Ground-state phase diagram of the hard-core lattice gas on the square lattice

The infinite square lattice consists of the integer points (x, y), with metric R² = x² + y². Each site has an occupation n = 0 or 1, and H = Σ V nᵢnⱼ − Σ μ nᵢ, counting each pair once, with couplings labelled by symmetry class. No two particles may form a pair of class 1, 2, 3, 4, 5 or 6.

class | R² | example | pairs per site
1 | 1 | (0,0) to (1,0) | 2
2 | 2 | (0,0) to (1,1) | 2
3 | 4 | (0,0) to (2,0) | 2
4 | 5 | (0,0) to (2,1) | 4
5 | 8 | (0,0) to (2,2) | 2
6 | 9 | (0,0) to (3,0) | 2
7 | 10 | (0,0) to (3,1) | 4
9 | 16 | (−3,0) to (1,0) | 2
10 | 17 | (−3,0) to (1,1) | 4

Bound the ground-state energy per site, E₀, for all real V₇, V₉, V₁₀ and μ.

With spatial averages θ = ⟨n⟩ and P = ⟨nᵢnⱼ⟩, the energy per site is E = −μθ + 4V₇P₇ + 2V₉P₉ + 4V₁₀P₁₀. An inequality that holds in every state of a small cluster can be averaged over all the cluster's symmetry images. That makes it a linear constraint on these moments in any configuration, periodic or not. Below, a, b, c, … are the values on a cluster's sites, in order, and brackets give the classes of their pairs.

On the 12-site cluster a (1,−2), b (0,0), c (1,0), d (2,0), e (−2,1), f (0,1), g (2,1), k (4,1), l (0,2), m (1,2), o (2,2), p (1,4), add these lines, whose means follow the arrows:
  a + e + k + p → 4θ
  −(af + ag + ce + ck + em + fp + gp + km) → −8P₇
  −(am + cp + eg + fk) → −4P₉
  −(al + ao + bk + bp + de + dp + eo + kl) → −8P₁₀
Over 64 allowed states the least sum is 0, so L₁ = θ − 2P₇ − P₉ − 2P₁₀ ≥ 0.
On the 15-site cluster a (0,−1), b (1,−1), c (2,−1), d (−1,0), e (0,0), f (1,0), g (2,0), k (3,0), l (−1,1), m (0,1), o (1,1), p (2,1), r (0,2), s (1,2), t (2,2), add:
  4k − (a + b + c + d + e + f + g + l + m + o + p + r + s + t) → −10θ
  as + br + bt + cd + cs + dp + gl + lt − 4(ak + km) → 0, in class 7
  −4dk → −4P₉
  −4kl → −4P₁₀
  at + cl + cr + dt − 4kr → 0, in a further class 8, with R² = 13
Over 33 allowed states the least sum is −1, so L₂ = 1 − 10θ − 4P₉ − 4P₁₀ ≥ 0.
On a (0,−1), b (1,−1), c (−1,0), d (0,0), e (1,0), f (2,0), g (−1,1), k (0,1), l (1,1), m (2,1), o (3,1), p (0,2), r (1,2), s (2,2), t (1,3), add:
  s − (a + b + c + d + e + f + g + k + l + m + o + p + r + t) → −13θ
  ar + bp + cm + do + dt + fg + ft + op − (bs + gs) → 6P₇
  bt + go → 2P₉
  at + co → 2P₁₀
  ao + ct − (as + cs) → 0, in class 8
Over 34 allowed states the least sum is −1, so L₃ = 1 − 13θ + 6P₇ + 2P₉ + 2P₁₀ ≥ 0.
On a (0,−1), b (1,−1), c (2,−1), d (−1,0), e (0,0), f (1,0), g (2,0), k (3,0), l (−1,1), m (0,1), o (1,1), p (2,1), r (3,1), s (0,2), t (1,2), u (2,2), v (1,3), add:
  3v − (a + b + c + d + e + f + g + k + l + m + o + p + r + s + t + u) → −13θ
  4(ak + cd) + at + bs + bu + ct + dp + er + gl + km + lu + rs − 3(ev + gv) → 12P₇
  4dk + lr − 3bv → 2P₉
  dr + kl − 3(av + cv) → −4P₁₀
  ar + au + cl + cs + du + ks − 3(dv + kv) → 0, in class 8
Over 50 allowed states the least sum is −1, so L₄ = 1 − 13θ + 12P₇ + 2P₉ − 4P₁₀ ≥ 0.
On a (−1,−1), b (0,−1), c (1,−1), d (2,−1), e (−1,0), f (0,0), g (1,0), k (2,0), l (3,0), m (−1,1), o (0,1), p (1,1), r (2,1), s (3,1), t (−1,2), u (0,2), v (1,2), w (2,2), β (0,3), γ (1,3), add:
  2(s + γ) + l + β − (a + c + d + f + g + k + m + o + p + r + t + u + v + w) → −8θ
  ak + au + bl + cu + cw + dv + eβ + km + mw + rt − (gβ + lo) − 2(fs + fγ + kγ + su) → 0, in class 7
  −2(bβ + cγ + el + ms) → −8P₉
  −(cβ + lm) − 2(dγ + st) − 3(bγ + es) → −12P₁₀
  ar + av + ct + dm + du + kt − (kβ + lu) − 2(lγ + sβ) → 0, in class 8
  aw + dt − 2lβ → 0, in a further class 11, with R² = 18
Over 91 allowed states the least sum is −1, so L₅ = 1 − 8θ − 8P₉ − 12P₁₀ ≥ 0.
On the sites of L₅, add:
  2(l + s + β + γ) − (a + b + c + d + e + f + g + k + m + o + p + r + t + u + v + w) → −8θ
  2(ak + au) + bt + bv + cu + cw + de + dv + er + km + mw + rt − 2(fs + fγ + gβ + kγ + lo + su) → 2P₇
  −2(bβ + cγ + el + ms) → −8P₉
  −(al + aβ) − 2(bγ + cβ + dγ + es + lm + st) → −14P₁₀
  ar + av + bw + ct + dm + du + ew + kt − 2(kβ + lu + lγ + sβ) → 0, in class 8
  aw + dt − 2lβ → 0, in class 11
Over 91 allowed states the least sum is −1, so L₆ = 1 − 8θ + 2P₇ − 8P₉ − 14P₁₀ ≥ 0.

These, with the obvious P₇ ≥ 0, P₉ ≥ 0 and P₁₀ ≥ 0, enclose a polytope with 8 vertices. As E is linear, its least value at a vertex bounds E₀ from below.

vertex | k with Lₖ = 0 | θ | P₇ | P₉ | P₁₀ | E
I | 1 | 0 | 0 | 0 | 0 | 0
II | 1, 2, 3 | 1/10 | 1/20 | 0 | 0 | (2V₇ − μ)/10
III | 1, 2, 3, 4, 5, 6 | 1/11 | 1/44 | 0 | 1/44 | (V₇ + V₁₀ − μ)/11
IV | 1, 2, 5 | 1/12 | 1/48 | 1/24 | 0 | (V₇ + V₉ − μ)/12
V | 2, 3, 4, 5, 6 | 1/12 | 0 | 1/24 | 0 | (V₉ − μ)/12
VI | 3, 4 | 1/13 | 0 | 0 | 0 | −μ/13
VII | 1, 4, 6 | 1/15 | 0 | 0 | 1/30 | (2V₁₀ − μ)/15
VIII | 1, 5, 6 | 1/16 | 0 | 1/16 | 0 | (2V₉ − μ)/16

Periodic structures realize these:
I: the empty lattice.
II: particles only where 3x − y ≡ 0 mod 10 (10-site √10×√10 cell).
III: particles only where 3x − y ≡ 0 mod 11 (11-site cell).
IV: particles only where 3x − y ≡ 0 mod 12 (12-site cell).
V: particles only where 3x + 2y ≡ 0 mod 12 (12-site cell).
VI: particles only where 3x + 2y ≡ 0 mod 13 (13-site √13×√13 cell).
VII: particles only where 4x − y ≡ 0 mod 15 (15-site cell).
VIII: particles only at (0,0), with periods (4,0), (0,4) (16-site 4×4 cell).

As all 8 are realized, the bound is always exact. A realized vertex is a ground state wherever no adjacent vertex (in brackets) is lower, for example:
VI: μ ≥ 0 (I), 26V₇ ≥ 3μ (II), 13V₇ + 13V₁₀ ≥ 2μ (III), 13V₉ ≥ μ (V), 13V₁₀ + μ ≥ 0 (VII).
VII: μ ≥ 2V₁₀ (I), 15V₇ ≥ 7V₁₀ + 4μ (III), 5V₉ ≥ 8V₁₀ + μ (V), 13V₁₀ + μ ≤ 0 (VI), 30V₉ + μ ≥ 32V₁₀ (VIII).
VIII: μ ≥ 2V₉ (I), 16V₇ + 16V₁₀ ≥ 22V₉ + 5μ (III), 4V₇ ≥ 2V₉ + μ (IV), 2V₉ + μ ≤ 0 (V), 32V₁₀ ≥ 30V₉ + μ (VII).

The last table starts from the box in which each moment has its own range, and admits the Lₖ by cluster size. It counts the region's vertices and those that a structure realizes. The searches whose results were kept took 1 s, with candidate clusters and inequalities already listed.

inequalities | vertices | realized | relative volume
none | 16 | 1 | 2130000
up to 12 sites | 5 | 1 | 22200
up to 15 sites | 6 | 4 | 1.14
up to 17 sites | 8 | 6 | 1.06
up to 20 sites | 8 | 8 | 1.00